Two-photon Rabi model: can a converged truncation be trusted?

A doublet (σz = ±1, σ₊ = σ₋† = |↑⟩⟨↓|) couples to an untruncated oscillator a. In units of a's quantum,
H = a†a + 6σz + 0.6(a² + a†²)(σ₊ + σ₋).
Among the states that H connects to |1,↓⟩ (one quantum), the lowest level seems to settle when a few are kept. Is that plateau the sector's ground energy?

Bounds are rounded outwards (lower ones down, upper ones up).

a²σ₊ annihilates |1,↓⟩, and a†²σ₊ and a†²σ₋ alternately generate |1,↓⟩, |3,↑⟩, |5,↓⟩, |7,↑⟩, |9,↓⟩, …. In this chain d(n) = ⟨n|H|n⟩ and β(n) = ⟨n−1|H|n⟩², counting sites from 0.
|4j+1,↓⟩: d(2j) = (4j+1) − 6 = 4j − 5, β(2j) = 0.36(4j+1)(4j).
|4j+3,↑⟩: d(2j+1) = (4j+3) + 6 = 4j + 9, β(2j+1) = 0.36(4j+3)(4j+2).
Thus d = −5, 9, −1, 13, 3, 17, 7, 21, … and β = 0, 2.16, 7.2, 15.12, 25.92, 39.6, 56.16, 75.6, ….

Cut after sites 1, 2, 3, 4, 6 and 8, the chain gives the upper bounds −5.15262, −5.17351, −5.17956, −5.18131, −5.18227 and −5.18248.

Further along, a flat wave of alternating sign has about this energy:
n | (d(n) + d(n+1))/2 | β(n+1) | β(n+2) | mean d minus both √β
2 | 6 | 15.12 | 25.92 | −2.98
4 | 10 | 39.6 | 56.16 | −3.79
10 | 22 | 182.16 | 216 | −6.19
20 | 42 | 650.16 | 712.8 | −10.2
40 | 82 | 2450.16 | 2570.4 | −18.2
100 | 202 | 14762.16 | 15055.2 | −42.2

Far out, d grows as 4j and √β as 2.4j. Put the amplitudes 1, −1, … on the 10 sites from n = 2j, which have nine links between them. The energy is (Σd − 2Σ√β)/10:
j | Σd | Σ√β ≥ | energy ≤
2 | 180 | 99.86 | −1.9
10 | 500 | 272.68 | −4.5
20 | 900 | 488.69 | −7.7
40 | 1700 | 920.69 | −14.1
200 | 8100 | 4376.69 | −65.3
Its leading term is (4 − 18·2.4/10)j ≈ −0.320j, which tends to −∞. So H has no lower bound in this sector, and −5.18248 is not a ground-state energy.

Longer cuts give −5.18261 after site 12, −6.17 after site 20 and −12 after site 40.